Bounds on the magnetization curve of the mixed-spin (1, 1/2) Heisenberg antiferromagnet on a bond-depleted simple cubic lattice, J = (1, 3/4, 1/4)

Spins 1 (A sites) and 1/2 (B sites) sit on an infinite simple cubic lattice with 1/3 of its bonds removed. Its 3D cell has four sites (A1, A2, B1, B2), and A2(0,−1,0) is A2 shifted by (0,−1,0) cells. Each cell's eight bonds form three symmetry classes:
class 1, J₁ = 1: A1–A2(0,−1,0), A1–A2(0,0,1) (making chains)
class 2, J₂ = 3/4: A1–B1, A2–B2 (making dimers)
class 3, J₃ = 1/4: A1–B2, A1–B2(1,−1,0), A2–B1, A2–B1(−1,1,0) (making chains)
H = Σ J Sᵢ·Sⱼ − h Σ Sᶻᵢ counts each bond once, with ħ = 1. Bound the ground-state energy per site e at every h ≥ 0, and the field h* at which all spins become polarized.

Decimal bounds and ranges are rounded outwards (lower ends down, upper ends up). Gaps and the trial energy's size come from the rounded bounds.

Let c₁, c₂, c₃ be the mean of ⟨S·S⟩ over each class, and m that of ⟨Sᶻ⟩, which by site letter is m = (1/2)m(A) + (1/2)m(B). Then e = (1/2)c₁ + (3/8)c₂ + (1/4)c₃ − hm. A piece with total spin T has Tᶻ ≤ T, so any rising line under its levels, plotted against T, is an operator inequality in Tᶻ. Averaged over the piece's symmetry copies, it holds for these means in any state. S₁, S₂, … are a piece's spins as listed, and a sum of spins shares its letter with its quantum number.

The bond A1–A2(0,−1,0) has levels −2, −1, 1 at T = 0, 1, 2, so c₁ ≥ max[−2, 2m(A) − 2, 4m(A) − 3].
The bond B1–A1 has levels −1, 1/2 at T = 1/2, 3/2, so c₂ ≥ max[−1, (3/2)m(A) + (3/2)m(B) − 7/4].
The bond B2–A1 likewise gives c₃ ≥ max[−1, (3/2)m(A) + (3/2)m(B) − 7/4].
(a) On the three-arm star {A1, B1, B2, A2(0,−1,0)}, K = S₂+S₃+S₄ and T = S₁+K give S₁·K = (1/2)T(T+1) − (1/2)K(K+1) − 1. Its lowest level for each T is −2, −3, −1, 2 at T = 0, 1, 2, 3, and Tᶻ averages to 2m(A) + 2m(B). So
  c₁ + c₂ + c₃ ≥ max[−3, 4m(A) + 4m(B) − 5, 6m(A) + 6m(B) − 7].
(b) On the three-arm star {A1, B1, A2(0,−1,0), A2(0,0,1)}, K = S₂+S₃+S₄ and T = S₁+K give S₁·K = (1/2)T(T+1) − (1/2)K(K+1) − 1. Its lowest level for each T is −5/2, −7/2, −1, 5/2 at T = 1/2, 3/2, 5/2, 7/2, and Tᶻ averages to 3m(A) + m(B). So
  2c₁ + c₂ ≥ max[−7/2, (15/2)m(A) + (5/2)m(B) − 29/4, (21/2)m(A) + (7/2)m(B) − 39/4].
(c) On the two-arm star {A1, B1, A2(0,−1,0)}, K = S₂+S₃ and T = S₁+K give S₁·K = (1/2)T(T+1) − (1/2)K(K+1) − 1. Its lowest level for each T is −5/2, −1, 3/2 at T = 1/2, 3/2, 5/2, and Tᶻ averages to 2m(A) + m(B). So
  c₁ + c₂ ≥ max[−5/2, 3m(A) + (3/2)m(B) − 13/4, 5m(A) + (5/2)m(B) − 19/4].
(d) On the four-arm star {A1, B1, B2, A2(0,−1,0), A2(0,0,1)}, K = S₂+S₃+S₄+S₅ and T = S₁+K give S₁·K = (1/2)T(T+1) − (1/2)K(K+1) − 1. Its lowest level for each T is −2, −3, −4, −1, 3 at T = 0, 1, 2, 3, 4, and Tᶻ averages to 3m(A) + 2m(B). So
  2c₁ + c₂ + c₃ ≥ max[−4, 9m(A) + 6m(B) − 10, 12m(A) + 8m(B) − 13].

Minimizing e under these, with c₁ ≤ 1, c₂ ≤ 1/2, c₃ ≤ 1/2, |m(A)| ≤ 1 and |m(B)| ≤ 1/2, gives a broken line:
h | optimal c₁, c₂, c₃ | optimal m(A), m(B) | e ≥
0 to 3/8 | −5/4, −1, −1/2 | 1/6, 1/3 | −9/8 − (1/4)h
3/8 to 2 | −17/13, −23/26, −1/2 | 5/39, 35/78 | −231/208 − (15/52)h
2 to 13/4 | −8/5, −3/10, −3/10 | 1/5, 1/2 | −79/80 − (7/20)h
13/4 to 21/4 | −1, 0, 0 | 1/2, 1/2 | −1/2 − (1/2)h
above 21/4 | 1, 1/2, 1/2 | 1, 1/2 | 13/16 − (3/4)h
As e is concave in h, and its slope is at least −3/4, only the corners need proof, each by a positive combination of the inequalities:
  h = 0: e = (1/8)c₂ + (1/4)(2c₁ + c₂ + c₃) ≥ −1/8 − 1 = −9/8
  h = 3/8: e = (1/16)(2c₂ − 3m(A) − 3m(B)) + (1/4)(2c₁ + c₂ + c₃) ≥ −7/32 − 1 = −39/32
  h = 2: e = (1/4)(c₁ + c₂ + c₃ − 4m(A) − 4m(B)) + (1/8)(2c₁ + c₂) ≥ −5/4 − 7/16 = −27/16
  h = 13/4: e = (7/16)(−m(B)) + (1/8)(c₁ − 2m(A)) + (1/4)(c₁ + c₂ + c₃ − 4m(A) − 4m(B)) + (1/16)(2c₁ + 2c₂ − 6m(A) − 3m(B)) ≥ −7/32 − 1/4 − 5/4 − 13/32 = −17/8
  h = 21/4: e = (13/16)(−m(B)) + (1/8)(c₁ − 4m(A)) + (1/4)(c₁ + c₂ + c₃ − 6m(A) − 6m(B)) + (1/16)(2c₁ + 2c₂ − 10m(A) − 5m(B)) ≥ −13/32 − 3/8 − 7/4 − 19/32 = −25/8

Trial states give upper bounds. In the cone state the spins have azimuth 0° at A1, 0° at A2, 180° at B1, 180° at B2, advancing by 180°, 180° and 180° per cell along the axes, and one polar angle θ. So e ≤ −(13/16) sin²θ + (13/16) cos²θ − (3/4)h cos θ, which is least at cos θ = (3/13)h, up to 1.
State 1 has all spins up: c₁ = 1, c₂ = 1/2, c₃ = 1/2 and m = 3/4, so e ≤ 13/16 − (3/4)h.

The pieces are added one at a time below. Gaps are relative to 0.812, the size of the trial energy at h = 0. The last column is what the inequalities allow once e is at most the trial energy, before that is rounded.
h | e ≥ from bonds | with (a) | with (b) | with (c) | with (d) | e ≤ | gap | m over its saturated value
0 | −1.625 | −1.375 | −1.188 | −1.188 | −1.125 | −0.812 (cone) | 39% | ≤ 0.54
1 | −1.875 | −1.625 | −1.438 | −1.438 | −1.400 | −0.899 (cone) | 62% | ≤ 0.70
2 | −2.125 | −1.875 | −1.688 | −1.688 | −1.688 | −1.158 (cone) | 65% | 0.02 to 0.81
3 | −2.375 | −2.125 | −2.074 | −2.038 | −2.038 | −1.591 (cone) | 55% | 0.20 to 0.91
4 | −2.657 | −2.532 | −2.532 | −2.500 | −2.500 | −2.197 (cone) | 37% | 0.35 to 0.99
5 | −3.157 | −3.032 | −3.032 | −3.000 | −3.000 | −2.937 (state 1) | 7.8% | 0.61 to 1.00

Above h = 21/4 the lower bound equals the polarized state's energy, so h* ≤ 21/4. The cone is lower than that state up to h = 13/3. Small tilts εu, with u = 3, 3, −1, −1 on A1, A2, B1, B2 and reversed with each step along the first, second or third axis, do better. As Σ(uᵢ − uⱼ)² is 72, 32 and 64 by class, they change a cell's energy by ε²/2 times hΣSᵢuᵢ² − ΣJSᵢSⱼ(uᵢ − uⱼ)² = 19h − 92, which is negative for h < 92/19. So 4.842 ≤ h* ≤ 5.250.